Squares of differential operators for a position-dependent mass

(a) On the line, with p = −i d/dx, let H = (1/2)px²p + p² + 3x⁴. Enclose E₀, the infimum of ⟨H⟩.
(b) As in (a), with H = px²p + p² + 3x⁴.
(c) As in (a), with H = 4px²p + p² + 3x⁴.

Bounds are rounded outwards (lower ones down, upper ones up). Gaps and percentages come from the rounded numbers as printed.

(a) H is real, so take ψ real. Products are reduced by parts: ∫fψψ′ = −½∫f′ψ².

The squares
  3‖x²ψ − (1/3)ψ‖² = ⟨3x⁴ − 2x² + 1/3⟩
  (1/2)‖xψ′‖² = ⟨(1/2)px²p⟩
  ‖ψ′ + (7/5)xψ‖² = ⟨p² + (49/25)x² − 7/5⟩
  (1/25)‖xψ‖² = ⟨(1/25)x²⟩
add up to ⟨H − 16/15⟩, so E₀ ≥ 16/15 > 1.0666.

Mixing xψ′ into the squares does better:
  3‖x²ψ + (2/5)xψ′ − (1/20)ψ‖² = ⟨(12/25)px²p + 3x⁴ − (39/10)x² + 27/400⟩
  (1/50)‖xψ′ + (1/4)ψ‖² = ⟨(1/50)px²p − 3/800⟩
  ‖ψ′ + (39/20)xψ‖² = ⟨p² + (1521/400)x² − 39/20⟩
  (39/400)‖xψ‖² = ⟨(39/400)x²⟩
These add up to ⟨H − 1509/800⟩, so E₀ ≥ 1509/800 > 1.8862.

The state e^(−x²) has ⟨px²p⟩ = 3/4, ⟨p²⟩ = 1 and ⟨x⁴⟩ = 3/16, so E₀ ≤ 3/8 + 1 + 9/16 = 31/16 = 1.9375.

So 1.8862 ≤ E₀ ≤ 1.9375, a gap of 3.1% of the height above the least value of H's Weyl symbol (1.68). Numerically (uncertified) E₀ ≈ 1.93310. On the same scale the lower bounds 1.0666 and 1.8862 miss it by 52% and 2.8%, and the upper by 0.26%.

(b) The squares
  3‖x²ψ − (1/3)ψ‖² = ⟨3x⁴ − 2x² + 1/3⟩
  ‖xψ′‖² = ⟨px²p⟩
  ‖ψ′ + (7/5)xψ‖² = ⟨p² + (49/25)x² − 7/5⟩
  (1/25)‖xψ‖² = ⟨(1/25)x²⟩
add up to ⟨H − 16/15⟩, so E₀ ≥ 16/15 > 1.066.

Mixing xψ′ into the squares does better:
  3‖x²ψ + (17/30)xψ′ + (1/15)ψ‖² = ⟨(289/300)px²p + 3x⁴ − (47/10)x² − 1/10⟩
  (11/300)‖xψ′ − (1/44)ψ‖² = ⟨(11/300)px²p + 3/3520⟩
  ‖ψ′ + (43/20)xψ‖² = ⟨p² + (1849/400)x² − 43/20⟩
  (31/400)‖xψ‖² = ⟨(31/400)x²⟩
These add up to ⟨H − 7917/3520⟩, so E₀ ≥ 7917/3520 > 2.249.

The state e^(−x²) has ⟨px²p⟩ = 3/4, ⟨p²⟩ = 1 and ⟨x⁴⟩ = 3/16, so E₀ ≤ 3/4 + 1 + 9/16 = 37/16 < 2.313.

So 2.249 ≤ E₀ ≤ 2.313, a gap of 3.5% of the height above the least value of H's Weyl symbol (1.81). Numerically (uncertified) E₀ ≈ 2.3058. On the same scale the lower bounds 1.066 and 2.249 miss it by 68% and 3.1%, and the upper by 0.40%.

(c) The squares
  3‖x²ψ − (1/3)ψ‖² = ⟨3x⁴ − 2x² + 1/3⟩
  4‖xψ′‖² = ⟨4px²p⟩
  ‖ψ′ + (7/5)xψ‖² = ⟨p² + (49/25)x² − 7/5⟩
  (1/25)‖xψ‖² = ⟨(1/25)x²⟩
add up to ⟨H − 16/15⟩, so E₀ ≥ 16/15 > 1.06.

Mixing xψ′ into the squares does better:
  3‖x²ψ + (9/8)xψ′ + (5/12)ψ‖² = ⟨(243/64)px²p + 3x⁴ − (61/8)x² − 85/96⟩
  (13/64)‖xψ′ + (6/13)ψ‖² = ⟨(13/64)px²p − 21/416⟩
  ‖ψ′ + (11/4)xψ‖² = ⟨p² + (121/16)x² − 11/4⟩
  (1/16)‖xψ‖² = ⟨(1/16)x²⟩
These add up to ⟨H − 575/156⟩, so E₀ ≥ 575/156 > 3.68.

The state e^(−x²) has ⟨px²p⟩ = 3/4, ⟨p²⟩ = 1 and ⟨x⁴⟩ = 3/16, so E₀ ≤ 3 + 1 + 9/16 = 73/16 < 4.57.

So 3.68 ≤ E₀ ≤ 4.57, a gap of 39% of the height above the least value of H's Weyl symbol (2.27). Numerically (uncertified) E₀ ≈ 4.266. On the same scale the lower bounds 1.06 and 3.68 miss it by 141% and 26%, and the upper by 13%.